A local average in the two-species Widom–Rowlinson gas on the edge-decorated honeycomb lattice

The infinite edge-decorated honeycomb lattice has sites A to E in each cell (x,y). The bonds are A–B, A–C, A–E(0,−1), B–D(−1,0), C–D, D–E and their translates, where a bare letter means cell 0. Each site is empty (0, with n = 0) or holds a particle a or b (n = 1). cᵢⱼ is 1 for two particles of different species and otherwise 0. The Boltzmann weight has a factor (1 − cᵢⱼ) for each bond and 2^nᵢ for each site. Bound ⟨nᵢ⟩ on site A, averaged over the lattice's symmetries, in any periodic Gibbs state.

Bounds are rounded outwards (lower ones down, upper ones up), and the gaps between them come from the printed numbers.

Averaging over lattice symmetries and permuting the species keeps a state Gibbs. In a Gibbs state any finite set of free sites has Boltzmann probabilities given its boundary (the Dobrushin–Lanford–Ruelle equations), but the boundary's distribution is unknown. So any quantity's average lies between its least and greatest conditional mean, and terms that average to zero by symmetry may be added to it first. The tables give these conditional means, with one boundary state for each distinct row of means, and in each ⟨X⟩ is the wanted average. Boundary states that break an exclusion, or leave the free sites no allowed state, cannot occur and are left out.

Let site 0 = A be free, with the boundary 1 = B, 2 = C, 3 = E(0,−1). Take X = n₀.
boundary | odds 0:a:b | X
000 | 1:2:2 | 4/5
00a | 1:2:0 | 2/3
0ab | 1:0:0 | 0
X is least at 0ab, so ⟨X⟩ ≥ 0. X is greatest at 000, so ⟨X⟩ ≤ 4/5.

Let sites 0 = A and 1 = B be free, with the boundary 2 = C, 3 = E(0,−1), 4 = D(−1,0). Take X = n₀, Y = (c₁₂ + c₁₃)/2, V = c₂₃ and W = n₄. By symmetry ⟨Y⟩ = ⟨V⟩ and ⟨X⟩ = ⟨W⟩.
boundary | odds 00:0a:0b:a0:aa:b0:bb | X | Y | V | W | X − (6/11)(Y − V) − (3/13)(X − W) | X − (9/8)(Y − V) + (1/39)(X − W)
000 | 1:2:2:2:4:2:4 | 12/17 | 0 | 0 | 0 | 0.543 | 0.724
00a | 1:2:0:2:4:2:0 | 8/11 | 0 | 0 | 1 | 0.790 | 0.720
0a0 | 1:2:2:2:4:0:0 | 6/11 | 1/11 | 0 | 0 | 0.370 | 0.457
0aa | 1:2:0:2:4:0:0 | 2/3 | 0 | 0 | 1 | 0.744 | 0.658
0ab | 1:0:2:2:0:0:0 | 2/5 | 1/5 | 0 | 1 | 0.429 | 0.160
aa0 | 1:2:2:2:4:0:0 | 6/11 | 2/11 | 0 | 0 | 0.3204 | 0.355
aab | 1:0:2:2:0:0:0 | 2/5 | 2/5 | 0 | 1 | 229/715 | −0.065
ab0 | 1:2:2:0:0:0:0 | 0 | 2/5 | 1 | 0 | 0.327 | 0.675
aba | 1:2:0:0:0:0:0 | 0 | 1/3 | 1 | 1 | 0.594 | 113/156
X − (6/11)(Y − V) − (3/13)(X − W) is least at aab, so ⟨X⟩ ≥ 229/715. X − (9/8)(Y − V) + (1/39)(X − W) is greatest at aba, so ⟨X⟩ ≤ 113/156.

Let sites 0 = A, 1 = B and 2 = C be free, with the boundary 3 = E(0,−1), 4 = D(−1,0), 5 = D. Take X = n₀, Y = (c₁₅ + c₂₄)/2, V = (c₃₄ + c₃₅)/2 and W = (n₄ + n₅)/2. By symmetry ⟨Y⟩ = ⟨V⟩ and ⟨X⟩ = ⟨W⟩.
boundary | X | Y | V | W | X − (2/5)(Y − V) − (1/21)(X − W) | X − (9/16)(Y − V) + (1/9)(X − W)
000 | 36/61 | 0 | 0 | 0 | 0.562 | 40/61
00a | 8/13 | 5/39 | 0 | 1/2 | 0.559 | 0.556
0aa | 20/29 | 0 | 0 | 1 | 0.704 | 0.655
0ab | 4/7 | 10/21 | 0 | 1 | 0.401 | 0.256
a00 | 18/43 | 0 | 0 | 0 | 120/301 | 0.465
a0a | 6/11 | 1/11 | 0 | 1/2 | 0.507 | 0.499
a0b | 2/7 | 5/21 | 1/2 | 1/2 | 0.401 | 0.409
aaa | 2/3 | 0 | 0 | 1 | 0.683 | 0.630
aab | 2/5 | 8/15 | 1/2 | 1 | 0.415 | 0.315
abb | 2/11 | 0 | 1 | 1 | 0.621 | 0.653
X − (2/5)(Y − V) − (1/21)(X − W) is least at a00, so ⟨X⟩ ≥ 120/301. X − (9/16)(Y − V) + (1/9)(X − W) is greatest at 000, so ⟨X⟩ ≤ 40/61.

Using every such identity gives a linear program for the boundary states' probabilities. Each row below adds one set of free sites, which replaces any that it contains. Gaps are relative to |⟨nᵢ⟩|, which is 0.503 at the Monte Carlo estimate.
region added | unknowns | ⟨nᵢ⟩ ≥ | ⟨nᵢ⟩ ≤ | gap | time
each single site | 10 | 0.000 | 0.728 | 145% | <0.01 s
A, B | 10 | 0.414 | 0.604 | 38% | <0.01 s
A, B, C | 10 | 0.450 | 0.588 | 27% | <0.01 s
D(−1,0), A, B | 27 | 0.450 | 0.588 | 27% | <0.01 s
E(0,−1), A, B, C | 23 | 0.450 | 0.588 | 27% | <0.01 s
C(−1,0), D(−1,0), A, B, C | 31 | 0.471 | 0.545 | 15% | 0.02 s
C(−1,0), D(−1,0), E(−1,0), A, B, C | 41 | 0.482 | 0.534 | 10% | 0.09 s
E(0,−1), C(−1,0), D(−1,0), E(−1,0), A, B, C | 17 | 0.482 | 0.534 | 10% | 0.03 s
E(1,−2), C(0,−1), D(0,−1), E(0,−1), A(1,−1), B(1,−1), A, B | 87 | 0.482 | 0.534 | 10% | 0.9 s

In row 7, the range is [0.452, 0.635] from one region and its own symmetries alone, [0.474, 0.543] with identities between single sites and [0.482, 0.534] with those between pairs. With the weight 2^(nᵢ) changed to w^(nᵢ), row 7 gives [0.428, 0.447] at w = 5/4, [0.450, 0.479] at w = 3/2, [0.525, 0.627] at w = 3 and [0.570, 0.753] at w = 5.